The binding threshold of a well with an algebraic tail in three dimensions

(a) A particle in three dimensions has H = −∇² + V with V = gP and P = 1/(1 + r²) − 2/(1 + r²)³ (ħ²/2m = 1). Enclose the coupling g* > 0 above which it has a negative level with angular momentum ℓ = 1.
(b) As in (a), with ℓ = 3.

Bounds are rounded outwards (lower ones down, upper ones up). Gaps and percentages come from the rounded numbers as printed.

(a) Writing ψ = rYf(r), with Y a spherical harmonic, makes f a radial function in 5 dimensions, with ∇²f = f″ + 4f′/r and weight r⁴. Put y = 1/(1 + r²) ∈ (0, 1], so that y′ = −2ry², r² = 1/y − 1 and P = y − 2y³. For real W(r), integrating ‖f′ + Wf‖² by parts gives H = A†A + U, with A = d/dr + W and U = V + div W − W², where div W = W′ + 4W/r. As A†A ≥ 0, H ≥ inf U, and a number lies under U if the difference can be written with no negative term. If U ≥ 0 at some g, nothing binds there or at any smaller g.

At g = 40, W = 8ry has
  div W = 24y + 16y² and W² = 64y − 64y²
  U = 80y² − 80y³ = 80y²(1 − y) ≥ 0
so g* ≥ 40.

At g = 78, W = r(10y + 6y²) has
  div W = 30y + 26y² + 24y³ and W² = 100y + 20y² − 84y³ − 36y⁴
  U = 8y + 6y² − 48y³ + 36y⁴ = y(y − 4/5)²(48/5 + 36y) + y(232/125 − 42y/25) ≥ 0
so g* ≥ 78.

Take f = φ = y⁸. Averaging over the normalized φ², ⟨yⁿ⁺¹⟩/⟨yⁿ⟩ = (2n + 27)/(2(n + 16)), so ⟨y⟩ = 27/32, ⟨y²⟩ = 783/1088 and ⟨y³⟩ = 2697/4352. Then
  kinetic = ⟨256y − 256y²⟩ = 216 − 3132/17 = 540/17
  potential/g = ⟨y − 2y³⟩ = 27/32 − 2697/2176 = −861/2176
so it binds once g > (540/17)/(861/2176) = 23040/287, and g* ≤ 23040/287 < 80.28.

So 78.00 ≤ g* ≤ 80.28, a gap of 2.9% of g* itself. Numerically (uncertified) g* ≈ 79.943. On the same scale the lower bounds 40.00 and 78.00 miss it by 50% and 2.4%, and the upper by 0.42%.

(b) Writing ψ = r³Yf(r), with Y a spherical harmonic, makes f a radial function in 9 dimensions, with ∇²f = f″ + 8f′/r and weight r⁸. For real W(r), integrating ‖f′ + Wf‖² by parts gives H = A†A + U, with A = d/dr + W and U = V + div W − W², where div W = W′ + 8W/r.

At g = 139, W = 31ry/2 has
  div W = 217y/2 + 31y² and W² = 961y/4 − 961y²/4
  U = 29y/4 + 1085y²/4 − 278y³ = y(1 − y)(27/4 + 278y) + y/2 ≥ 0
so g* ≥ 139.

At g = 271, W = r(20y + 11y²) has
  div W = 140y + 95y² + 44y³ and W² = 400y + 40y² − 319y³ − 121y⁴
  U = 11y + 55y² − 179y³ + 121y⁴ = y(y − 4/5)²(73/5 + 121y) + 207y/125 + 23y²/25 ≥ 0
so g* ≥ 271.

Take f = φ = y¹⁵. Averaging over the normalized φ², ⟨yⁿ⁺¹⟩/⟨yⁿ⟩ = (2n + 51)/(2(n + 30)), so ⟨y⟩ = 17/20, ⟨y²⟩ = 901/1240 and ⟨y³⟩ = 9911/15872. Then
  kinetic = ⟨900y − 900y²⟩ = 765 − 40545/62 = 6885/62
  potential/g = ⟨y − 2y³⟩ = 17/20 − 9911/7936 = −15827/39680
so it binds once g > (6885/62)/(15827/39680) = 259200/931, and g* ≤ 259200/931 < 278.5.

So 271.0 ≤ g* ≤ 278.5, a gap of 2.7% of g* itself. Numerically (uncertified) g* ≈ 278.18. On the same scale the lower bounds 139.0 and 271.0 miss it by 50% and 2.6%, and the upper by 0.12%.